Positive kernels for the spin-½ chain with XX couplings 1/r³ and short-range Ising bonds

Each site n ∈ ℤ has a spin Sₙ of length ½ (ħ = 1), and

H = Σₙ Σᵣ J(r) (SˣₙSˣₙ₊ᵣ + SʸₙSʸₙ₊ᵣ) + Σₙ [−0.5 SᶻₙSᶻₙ₊₁],

with J(r) = 1/r³ for every r ≥ 1. Bound the ground-state energy per site, e, with no cut-off on the range.

Bounds are rounded outwards (lower ones down, upper ones up), and each term of a lower bound, such as the self-energy, is rounded down. Gaps and percentages come from the printed numbers.

For a block of ℓ adjacent spins with total spin T, let Q(ℓ) = (Tˣ)² + (Tʸ)² ≥ 0. Summed over positions, it holds each pair at distance r < ℓ with weight 2(ℓ − r), and each [(Sˣₙ)² + (Sʸₙ)²] with weight ℓ. Since J = 1, 1/8, 1/27, 1/64, 1/125, 1/216, … is convex, the numbers a(ℓ) = [J(ℓ − 1) − 2J(ℓ) + J(ℓ + 1)]/2 are positive: a(4) ≈ 0.00689, a(5) ≈ 0.00213, a(6) ≈ 0.000828, a(7) ≈ 0.000376, …. Per site, the sum of a(ℓ)Q(ℓ) over ℓ ≥ 4 is ½G(0) [(Sˣₙ)² + (Sʸₙ)²] + Σᵣ G(r) [SˣₙSˣₙ₊ᵣ + SʸₙSʸₙ₊ᵣ], where G equals J for r ≥ 3 and continues inwards along a straight line, G(2) = 101/1728, G(1) = 23/288 and G(0) = 175/1728. G is called a positive kernel because this operator is nonnegative. Odd blocks have half-integer spin and Q ≥ 1/2, so it is even at least (1/2)[a(5) + a(7) + …] ≥ 0.0013.

Taking that operator out of H leaves J − G = 265/288 at r = 1 and 115/1728 at r = 2, the short-range terms, and the self-energy −(175/3456) [(Sˣₙ)² + (Sʸₙ)²] = −175/6912. Apart from that constant, this is the sum of the translates of

K = (265/576) (Sˣ₁Sˣ₂ + Sʸ₁Sʸ₂ + Sˣ₂Sˣ₃ + Sʸ₂Sʸ₃) + (115/1728) (Sˣ₁Sˣ₃ + Sʸ₁Sʸ₃) − (1/4) (Sᶻ₁Sᶻ₂ + Sᶻ₂Sᶻ₃),

and so at least K's lowest level per site. The sectors of K begin at −0.2494 for total Sᶻ = ±½ (3 states) and −0.125 for ±3/2 (1). So e ≥ −0.2494 − 0.0254 + 0.0013 = −0.2735.

A matrix-product state of bond dimension 24, with blocks of over 49 spins bounded piecewise by Cauchy–Schwarz, gives e ≤ −0.2502. It has ⟨Q(4)⟩ = 0.64, ⟨Q(5)⟩ = 0.94, ⟨Q(6)⟩ = 0.89, ⟨Q(7)⟩ = 1.17 and ⟨Q(12)⟩ = 1.63. Its Σ a(ℓ)[⟨Q(ℓ)⟩ − min Q(ℓ)] over 4 ≤ ℓ ≤ 49 is 0.0069, which is 30% of the gap from −0.2502 down to −0.2735.

Using only blocks with ℓ ≥ 6 gives G(0), …, G(4) ≈ 0.0249, 0.0215, 0.0181, 0.0147, 0.01137, so J − G ≈ 0.9785, 0.1069, 0.0223, 0.0043. Sharing each remaining term unevenly among its copies on five spins gives

K = 0.18 (Sˣ₁Sˣ₂ + Sʸ₁Sʸ₂) + 0.30925 (Sˣ₂Sˣ₃ + Sʸ₂Sʸ₃) + 0.30925 (Sˣ₃Sˣ₄ + Sʸ₃Sʸ₄) + 0.18 (Sˣ₄Sˣ₅ + Sʸ₄Sʸ₅) + 0.04 (Sˣ₁Sˣ₃ + Sʸ₁Sʸ₃) + 0.0269 (Sˣ₂Sˣ₄ + Sʸ₂Sʸ₄) + 0.04 (Sˣ₃Sˣ₅ + Sʸ₃Sʸ₅) + 0.01115 (Sˣ₁Sˣ₄ + Sʸ₁Sʸ₄) + 0.01115 (Sˣ₂Sˣ₅ + Sʸ₂Sʸ₅) + 0.0043 (Sˣ₁Sˣ₅ + Sʸ₁Sʸ₅) − 0.08 Sᶻ₁Sᶻ₂ − 0.17 Sᶻ₂Sᶻ₃ − 0.17 Sᶻ₃Sᶻ₄ − 0.08 Sᶻ₄Sᶻ₅.

The sectors of K begin at −0.2541 for total Sᶻ = ±½, −0.213 for ±3/2 and −0.125 for ±5/2. So e ≥ −0.2541 − 0.0063 (self-energy) + 0.0002 (odd blocks) − 0.0001 (rounding of the couplings) = −0.2603.

Below, couplings that fit in a cluster are bounded by minimizing over density matrices with equal left and right marginals. The longer ones are each set to their least value, −0.5 J(r), or absorbed in a kernel that equals J at those distances. It is the straight line, or an optimized one that may hold any squares of weighted sums of 25 adjacent spins and reweight the odd blocks. A gap is the distance to −0.2502 as a fraction of |e| ≈ 0.2502.

spins | ΣJ beyond the cluster | bond by bond | gap | straight line | gap | optimized | gap | its time
3 | 0.077 | −0.300 | 20% | −0.2734 | 9.3% | −0.273 | 9.1% | 0.1 s
4 | 0.040 | −0.295 | 18% | −0.272 | 8.7% | −0.272 | 8.7% | 0.1 s
5 | 0.024 | −0.270 | 7.9% | −0.2598 | 3.8% | −0.2594 | 3.7% | 0.2 s
6 | 0.016 | −0.268 | 7.1% | −0.2593 | 3.6% | −0.2592 | 3.6% | 0.2 s
7 | 0.012 | −0.2603 | 4.0% | −0.2554 | 2.1% | −0.2552 | 2.0% | 0.4 s
8 | 0.0088 | −0.2598 | 3.8% | −0.2552 | 2.0% | −0.2551 | 2.0% | 2 s

Altogether −0.2551 ≤ e ≤ −0.2502. The lower bound comes from the table's optimized entry for eight spins, by a separate certificate that is not printed. On eight spins the optimized kernel leaves a gap of 0.0049, 2.0 times smaller than the 0.0096 from bounding far bonds one by one. The kernels there, and the uncertified means of SˣₙSˣₙ₊ᵣ + SʸₙSʸₙ₊ᵣ, are:

r | J | straight-line G | optimized G | mean with the optimized G | in the trial state
0 | – | 0.0066 | 0.0039 | – | –
1 | 1.0 | 0.0060 | 0.0032 | −0.323 | −0.314
2 | 0.13 | 0.0054 | 0.0024 | 0.245 | 0.235
3 | 0.037 | 0.0049 | 0.0019 | −0.229 | −0.207
4 | 0.016 | 0.0043 | 0.0017 | 0.219 | 0.186
5 | 0.0080 | 0.0037 | 0.0017 | −0.229 | −0.172
6 | 0.0046 | 0.0031 | 0.0018 | 0.245 | 0.161
7 | 0.0029 | 0.0025 | 0.0021 | −0.323 | −0.152